The 4fπ level of OH⁸⁺ at R = 1.5 bohr

An electron in ℝ³ has H = −½Δ − 8/r_A − 1/r_B in atomic units, with A and B fixed 1.5 apart. In ξ = (r_A+r_B)/1.5 and η = (r_B−r_A)/1.5, 4fπ has axial angular momentum m = 1, no node in ξ and 2 nodes in η. We enclose the 4fπ eigenvalue E.

Bounds are rounded outwards (lower ones down, upper ones up). Gaps and percentages come from the printed numbers, unless stated otherwise.

At R = 0 the level is the 4f state of charge 9, at −81/32. 2pπ, 3dπ and 4fπ never cross, so at large R they end at −8 (n = 2 on A), −32/9 (n = 3 on A) and −2 (n = 4 on A), 4fπ with parabolic numbers n₁ = 0, n₂ = 2.

With E = −(8/9)p², 2r_Ar_B(H−E) splits into
X = −∂(ξ²−1)∂ + 1/(ξ²−1) + p²(ξ²−1) − 13.5ξ on ξ > 1 and Y = −∂(1−η²)∂ + 1/(1−η²) + p²(1−η²) − 10.5η on |η| < 1.
Let α be X's lowest eigenvalue, and β Y's third. Both grow with p, and they cancel at the p of 4fπ. So any p and λ with α ≥ λ ≥ −β prove E ≥ −(8/9)p², and the reverse inequalities prove the reverse.

For a lower bound take p = 1.72 and λ = −14.35, and put ν = 13.5/2p = 675/172 and x = 3.44(ξ−1). Expand in Laguerre functions, f = √x e^(−x/2) Σ cₖLₖ⁽¹⁾(x), whose squared norms go as the binomials C(k+1,1). X is the diagonal 6.88(k+1) − ν(ν−1) − 13.5, plus D†D with D = x d/dx + x/2 − 503/172, minus 1.72/(x+6.88). D†D is a sum of squares that link neighbouring k. The last term is −1/4 plus more squares, since f²x/(x+6.88) is the minimum of (f−d)² + xd²/6.88 over a second series d with coefficients dₖ. Dropping the squares that reach k ≥ 3 can only lower X + 14.35. It leaves a diagonal tail ≥ 16.6 and this form, exact in the proof and rounded here:
−3.997c₀² + 5.767c₁² + 29.29c₂² + (2.424c₀ + 2c₁)² + 2(1.424c₁ + 3c₂)² + 0.25(c₀ − d₀)² + 0.5(c₁ − d₁)² + 0.75(c₂ − d₂)² + 0.07267(d₀ − d₁)² + 0.2180(d₁ − d₂)².
Gaussian elimination, here and below on the exact form, gives the pivots 0.323 (d₀), 1.94 (c₀), 0.773 (d₁), 2.02 (c₁), 0.901 (d₂), 11.8 (c₂). Each negative one counts an eigenvalue under λ, and with no negative pivot, α ≥ −14.35.

On series Σ (2l+1)uₗPₗ⁽¹⁾(η) of associated Legendre functions, Y − 14.35 has the form Σ C(l+1,2)[(2l+1)(l²+l−24.85)uₗ² + 10.5(l+2)(uₗ−uₗ₊₁)² + 2.9584(l+2)(l+3)(uₗ−uₗ₊₂)²/(2l+3)]. Dropping the squares that reach l ≥ 7 leaves a tail ≥ 31.15 and this symmetric 6×6 band matrix:
l | diagonal | to l+1 | to l+2 | pivot
1 | −29.95 | −31.5 | −7.100 | −29.9
2 | −99.89 | −126 | −25.36 | −66.8
3 | −32.43 | −315 | −59.17 | 180
4 | 646.8 | −630 | −113.0 | 251
5 | 2641 | −1103 | – | 562
6 | 5897 | – | – | 2224
With 2 negative pivots, β ≥ 14.35 and E ≥ −(8/9)(1.72)² ≥ −2.630.

For an upper bound keep every square, but set the coefficients with k ≥ 3 or l ≥ 7 to zero, which can only raise α and β. At p = 1.7, λ = −14.5 and ν = 135/34, X + 14.5 gives
−4.245c₀² + 5.110c₁² + 28.07c₂² + (2.471c₀ + 2c₁)² + 2(1.471c₁ + 3c₂)² + 3(0.4706c₂)² + 0.25(c₀ − d₀)² + 0.5(c₁ − d₁)² + 0.75(c₂ − d₂)² + 0.07353(d₀ − d₁)² + 0.2206(d₁ − d₂)² + 0.4412d₂²,
which is about −3.4 at (d₀, c₀, d₁, c₁, d₂, c₂) = (6, 9, −2, −4, 0, 1), so α < −14.5. Y − 14.5 gives Σ C(l+1,2)[(2l+1)(l²+l−25)uₗ² + 10.5(l+2)(uₗ−uₗ₊₁)² + 2.89(l+2)(l+3)(uₗ−uₗ₊₂)²/(2l+3)]:
l | diagonal | to l+1 | to l+2 | pivot
1 | −30.56 | −31.5 | −6.936 | −30.6
2 | −102.7 | −126 | −24.77 | −70.3
3 | −40.26 | −315 | −57.8 | 162
4 | 630.1 | −630 | −110.3 | 179
5 | 2802 | −1103 | – | −166
6 | 7909 | – | – | 22332
With 3 negative pivots, β < 14.5 and E < −2.568.

Keeping N Laguerre and L Legendre terms, and tuning p, gives these bounds on E. The spreads are the distances between the two bounds on α, and on β, at the true p.
N | L | α spread | β spread | lower | upper | gap/(−E) | time
0 | 0 | – | – | −11.0 | none | – | 6 ms
2 | 4 | 0.5 | 3 | −3.08 | −2.46 | 24% | 10 ms
3 | 6 | 0.002 | 0.06 | −2.609 | −2.596 | 0.50% | 8 ms
3 | 8 | 0.002 | 9×10⁻⁵ | −2.59737 | −2.59688 | 0.019% | 7 ms
4 | 8 | 1×10⁻⁵ | 9×10⁻⁵ | −2.597088 | −2.597068 | 0.00077% | 10 ms
5 | 10 | 3×10⁻⁷ | 3×10⁻⁸ | −2.597070203 | −2.597070148 | 2.1×10⁻⁶% | 10 ms
The first row, with no squares, solves 4p + 6.75/p − 45.5625/p² = 12.25. With long cuts but one whole group of squares omitted, the bound is −6.65 without 10.5(1−η) (156% too low), −3.28 without D†D (26% too low), −3.02 without p²(1−η²) (16% too low) and −2.614 without the differences of the dₖ (0.65% too low).

Uncertified, the eigenfunctions of X and Y for 4fπ have ⟨ξ⟩ = 2.164, ⟨ξ²⟩ = 5.156, ⟨η⟩ = −0.133 and ⟨η²⟩ = 0.418. So ⟨1/r_A⟩ = (4/3)(2.164 − 0.133)/(5.156 − 0.418) = 0.572, ⟨1/r_B⟩ = (4/3)(2.164 + 0.133)/(5.156 − 0.418) = 0.646. Their unrounded values give ⟨−½Δ⟩ = 2.62 and, by the virial theorem, dE/dR = −0.016.

Going through the united atom's n = 4 shell, cuts that reach a gap of 0.01% before rounding give:
level | ξ, η nodes | p | N | L | E
4sσ | 3, 0 | 1.6 | 6 | 6 | [−2.2713, −2.2710]
4pσ | 2, 1 | 1.6 | 4 | 8 | [−2.3700, −2.3697]
4pπ | 2, 0 | 1.6 | 5 | 6 | [−2.3114, −2.3112]
4dσ | 1, 2 | 1.7 | 4 | 8 | [−2.6339, −2.6337]
4dπ | 1, 1 | 1.7 | 4 | 7 | [−2.4438, −2.4436]
4dδ | 1, 0 | 1.6 | 4 | 6 | [−2.3625, −2.3623]
4fσ | 0, 3 | 1.8 | 4 | 9 | [−2.7541, −2.7540]
4fπ | 0, 2 | 1.7 | 4 | 8 | [−2.5971, −2.5970]
4fδ | 0, 1 | 1.7 | 3 | 7 | [−2.4873, −2.4872]
4fφ | 0, 0 | 1.6 | 3 | 5 | [−2.4144, −2.4141]
This proves 4fσ < 4dσ < 4fπ < 4fδ < 4dπ < 4fφ < 4pσ < 4dδ < 4pπ < 4sσ.